Completing the square for He₄H⁸⁺ as a piece of the body-centred cubic lattice

Nuclei 1–5, of charges 2, 2, 1, 2, 2, are fixed at (0,0,1), (1,1,0), (1,1,2), (1,1,4) and (2,2,3), in units of 1/√3. An electron in ℝ³, at distances r₁, …, r₅ from them, has H = −½Δ − 2/r₁ − 2/r₂ − 1/r₃ − 2/r₄ − 2/r₅ in atomic units. We bound its ground energy E from below by an inequality that holds point by point.

Bounds are rounded outwards (lower ones down, upper ones up). Gaps, and the percentages of them closed, come from the printed numbers.

For any real vector field F, ‖∇ψ + Fψ‖² ≥ 0 shows that E is at least the infimum of W = V + ½div F − ½|F|², V being H's potential. With unit vectors uᵢ pointing away from the nuclei, div uᵢ = 2/rᵢ. So F = 2u₁ + 2u₂ + u₃ + 2u₄ + 2u₅ cancels V exactly, but reaches |F| = 9 far away and proves only E ≥ −40.5.

The point group C₂h makes the sites within {1,5} and {2,4} equivalent. The distances are
site | to 1 | to 2 | to 3 | to 4 | to 5
1 | 0 | 1 | 1 | 1.91 | 2
2 | 1 | 0 | 1.15 | 2.31 | 1.91
3 | 1 | 1.15 | 0 | 1.15 | 1

Keep those cusps but let F = Σ fᵢuᵢ weaken with tᵢ = rᵢ/(rᵢ + 1.2). Then V + ½div F = Σ [(fᵢ − Zᵢ)/rᵢ + ½uᵢ·∇fᵢ], Zᵢ being the charges. Tuning the coefficients, and then searching among round ones nearby, gives
f₁ = 2 − 3.5t₁ − 4t₁² + 3.5t₁t₂ + 1.5t₁t₃ + 1.5t₁t₄ + 0.5t₁t₅,
f₂ = 2 − 4t₂ − 6.5t₂² + 2.5t₂t₁ + 2t₂t₃ + t₂t₅,
f₃ = 1 − 2.5t₃ − t₃² + 2t₃(t₁+t₅) + 2.5t₃(t₂+t₄),
and the others by symmetry. Far away every t is 1, so Σ fᵢ = 2×1.5 + 2×(−3) + 6.5 = 3.5 and W = −6.125. At some nearer points, in floating point, with W from the two rounded columns before it:
point | all tᵢ | all fᵢ | V + ½div F | ½F² | W
midway 1–2 | 0.29 0.29 0.44 0.63 0.61 | 1.49 0.92 1.53 −1.41 0.48 | −7.323 | 0.264 | −7.587
midway 1–3 | 0.29 0.44 0.29 0.56 0.56 | 1.54 −0.22 1.41 −0.97 0.60 | −7.566 | 0.105 | −7.671
midway 2–3 | 0.40 0.32 0.32 0.59 0.54 | 1.05 0.73 1.44 −1.21 0.69 | −7.748 | 0.216 | −7.964
midway 1–4 | 0.44 0.56 0.29 0.44 0.51 | 1.13 −1.00 1.48 −0.03 0.72 | −6.829 | 0.947 | −7.776
1.2 beyond 1, seen from the centroid | 0.50 0.60 0.65 0.72 0.73 | 1.50 −0.78 2.68 −1.60 0.70 | −2.922 | 3.648 | −6.570
At a nucleus W stays finite, but can depend on the direction of approach: −7.89 ± 0.23 at 1, −7.94 ± 0.28 at 2 and −8.28 at 3. The lowest value that a search finds is −8.453, at the distances 1.0, 0.30, 1.2, 2.3, 1.9 from the nuclei. Points prove nothing between them, so interval arithmetic covers space, up to symmetry, with about 50000 boxes, and proves W ≥ −8.46 in all of them and beyond. Hence E ≥ −8.46.

W is concave in the coefficients, so tuning them is a convex problem. The proved floors below come from unrounded coefficients, tuned with a penalty on their size and a margin far away to spare boxes; the last column is the optimum without those, on sample points and uncertified. If ten million boxes give no proof, the penalty is raised, and the table counts only the last try. Gaps are measured from the top of −7.938 ≤ E ≤ −7.922, which 14 Sturmian shells give in 2.0 s.
terms in fᵢ | coefficients | E ≥ | gap/(−E) | boxes | time | optimum
tᵢ | 3 | −11.7 | 48% | 4000 | 0.2 s | −11.6
up to tᵢ² | 6 | −9.91 | 25% | 200000 | 0.4 s | −9.85
up to tᵢ⁴ | 12 | −9.03 | 14% | 100000 | 0.4 s | −8.98
up to tᵢ², tᵢtⱼ | 16 | −8.13 | 2.6% | 3000000 | 7.3 s | −8.11
up to tᵢ³, tᵢtⱼ | 19 | −8.08 | 2.0% | 2000000 | 7.4 s | −8.06
up to tᵢ⁴, tᵢtⱼ, tᵢ²tⱼ, tᵢtⱼ² | 42 | −8.05 | 1.6% | 2000000 | 6.1 s | −7.98

From the optimum −9.85, two more powers of tᵢ close 45% of the gap, and the products tᵢtⱼ instead close 90%. Leaving out one product and its symmetric partners lowers the optimum −8.11 to −8.32 for t₁t₂ (1 apart), −8.29 for t₁t₄ (1.91 apart), −8.17 for t₁t₃ (1 apart), −8.16 for t₁t₅ (2 apart) and −8.15 for t₂t₄ (2.31 apart), but widens the fourth row's optimal gap by under a fifth for t₂t₃ (1.15 apart).